Relaxation rate of a facilitated spin chain with additive rates

In equilibrium the sites of an infinite chain independently hold 0 or 1, with probabilities 1/3 and 2/3. Site i is redrawn at a rate equal to the number of the sets {i − 1, i + 1}, {i + 1, i + 2} and {i + 1, i + 3} that hold only 1's. Bound the generator's gap Δ.

All bounds are rounded outwards (lower ones down, upper ones up). The percentage width comes from the printed bounds, as does the percentage after “at least”, which is rounded down.

Minus the generator is H = Σhᵢ, where hᵢ = g(1 − average over site i), and the rate g depends on the context, which is written with a dot for that site. A site with 111 on its right is always mobile, so that string can spread to free any site, and only constants are invariant.

On 2 free sites (in parentheses) between fixed ones, the slowest blocks of H are
0(00,01,10,11)101: [[2,−2,0,0], [−1,3,0,−2], [0,0,4,−4], [0,−1,−2,3]]/3, characteristic polynomial x(3x − 4)(3x² − 8x + 3), eigenvalues 0, (4 − √7)/3, 4/3, (4 + √7)/3
0(00,01,10,11)110 (and 1 more with this spectrum): [[2,−2,0,0], [−1,5,0,−4], [0,0,4,−4], [0,−2,−2,4]]/3, characteristic polynomial x(9x³ − 45x² + 64x − 24), eigenvalues 0, 0.593, 1.61, 2.80
0(00,01,10,11)111: [[4,−4,0,0], [−2,6,0,−4], [0,0,6,−6], [0,−2,−3,5]]/3, characteristic polynomial x(9x³ − 63x² + 130x − 72), eigenvalues 0, 0.886, 2.49, 3.62
0(01,10,11)100: [[2,0,−2], [0,2,−2], [−1,−1,2]]/3, eigenvalues 0, 2/3, 4/3
1(00,01,10,11)110: [[2,−2,0,0], [−1,7,0,−6], [0,0,4,−4], [0,−3,−2,5]]/3, characteristic polynomial x(3x³ − 18x² + 29x − 12), eigenvalues 0, 0.643, 1.70, 3.65
1(01,10,11)100: [[4,0,−4], [0,2,−2], [−2,−1,3]]/3, characteristic polynomial x(9x² − 27x + 16), eigenvalues 0, (9 − √17)/6, (9 + √17)/6

On 3 free sites, the slowest blocks of H are
0(000,001,010,011,100,101,110,111)101: [[2,−2,0,0,0,0,0,0], [−1,3,0,−2,0,0,0,0], [0,0,6,−4,0,0,−2,0], [0,−1,−2,7,0,0,0,−4], [0,0,0,0,2,−2,0,0], [0,0,0,0,−1,5,0,−4], [0,0,−1,0,0,0,5,−4], [0,0,0,−2,0,−2,−2,6]]/3, characteristic polynomial x(243x⁷ − 2916x⁶ + 13878x⁵ − 33822x⁴ + 45219x³ − 32706x² + 11608x − 1536), eigenvalues 0, 0.320, 0.564, 1.21, 1.51, …
1(000,001,010,011,100,101,110,111)101: [[2,−2,0,0,0,0,0,0], [−1,3,0,−2,0,0,0,0], [0,0,8,−4,0,0,−4,0], [0,−1,−2,9,0,0,0,−6], [0,0,0,0,2,−2,0,0], [0,0,0,0,−1,5,0,−4], [0,0,−2,0,0,0,6,−4], [0,0,0,−3,0,−2,−2,7]]/3, characteristic polynomial x(243x⁷ − 3402x⁶ + 18630x⁵ − 51516x⁴ + 76899x³ − 60990x² + 23272x − 3264), eigenvalues 0, 0.333, 0.567, 1.29, 1.59, …

Upper bounds. A test function Σₓe^(ikx)uₓ gives Δ ≤ f/S, its Dirichlet form over its variance, per site. Below, [w] is 1 where the string w occurs and 0 elsewhere. For u = [000000] at k = 0, f sums probability × rate × |change|² over one direction of each move that contributes: 00000(1→0)101 8/19683 × 1/3 × 1; 00000(1→0)110 8/19683 × 1/3 × 1; 00000(1→0)111 16/19683 × 2/3 × 1. S is the Fourier sum of the covariances at all distances, and both come from unrounded values. The best few distinct bounds from each length of string, with k the best multiple of π/2 or π/3 for each u:
u | mean | covariance at distance 0, 1, … | k | S | f | Δ ≤
[0] | 1/3 | 2/9 | 0 | 2/9 | 8/27 | 4/3
[00] | 1/9 | 8/81, 2/81 | 0 | 4/27 | 16/243 | 4/9
[10] | 2/9 | 14/81, −4/81 | π | 22/81 | 56/243 | 28/33
[000] | 1/27 | 26/729, 8/729, 2/729 | 0 | 46/729 | 16/729 | 8/23
[100] | 2/27 | 50/729, −4/729, −4/729 | π/2 | 58/729 | 32/729 | 16/29
[0000] | 1/81 | 80/6561, 26/6561, 8/6561, 2/6561 | 0 | 152/6561 | 16/2187 | 6/19
[00000] | 1/243 | 242/59049, 80/59049, 26/59049, 8/59049, … | 0 | 158/19683 | 16/6561 | 24/79
[000000] | 1/729 | 0.00137, 0.000455, 80/531441, 26/531441, … | 0 | 1444/531441 | 16/19683 | 108/361
Optimizing u on 2, 3, 7, 9 sites (2, 4, 64, 256 parameters, 0.3 s) gives Δ ≤ 4/9, 0.326, 0.200, 0.179 at k = 0.

Lower bounds. Let εₘ be the least nonzero level of m consecutive terms with the worst fixed boundary. Terms more than 3 apart commute, so their products are ≥ 0, and ‖h‖ ≤ 3. Squaring the block and adding its translates, as Knabe did, then gives Δ ≥ (mεₘ − 3² × 3)/(m − 3), which no length below makes positive. More flexibly, a semidefinite program makes Σᵢⱼhᵢhⱼ/(m − |i − j|) − γΣhᵢ/m + Y⊗1 − 1⊗Y ≥ 0 on the block, where Y acts on the excited states of m − 1 terms, within each class of strings that they connect. Over all translates Y cancels and only distant products are missing, so H² ≥ γH and Δ ≥ γ.
m | largest matrix | εₘ ≥ | that boundary | unknowns in Y | γ | seconds
4 | 16 | 0.2657 | 0…101 | 238 | fails (≈ −0.057) | 0.09
5 | 32 | 0.2383 | 0…101 | 1053 | 0.0724 | 0.7
6 | 64 | 0.2171 | 0…101 | 4429 | 0.0998 | 17
7 | 128 | 0.2008 | 0…101 | – | not run | 0.09
8 | 256 | 0.1887 | 0…101 | – | not run | 0.3

What mattered at m = 5. Each version of that inequality is limited by a worst block state (uncertified), whose products at distance 0, 1, … add up to about the best γ, in units of its energy. With Y = 0 it has 27, 29, 9, 21, 14% of its energy on successive terms, whereas Y forces equal shares.
version | % of its energy in the leading contexts | products by distance | γ
Y = 0 | 0·111: 69, 0·101: 16, 0·110: 9, 1·111: 5, the rest: 1 | 1.793, −1.231, −0.106, −0.762, 0.033 | none
no products beyond distance 3 | 0·111: 55, 0·101: 21, 0·110: 16, 1·111: 5, the rest: 3 | 1.688, −1.250, −0.062, −0.403 | none
full | 0·111: 59, 0·101: 21, 0·110: 17, 1·111: 2, the rest: 1 | 1.6488, −1.2008, −0.0677, −0.3424, 0.0345 | 0.0724

So 0.0998 ≤ Δ ≤ 0.179, a width of 44% of the upper bound. The level ε₈ exceeds Δ by at least 5.4%.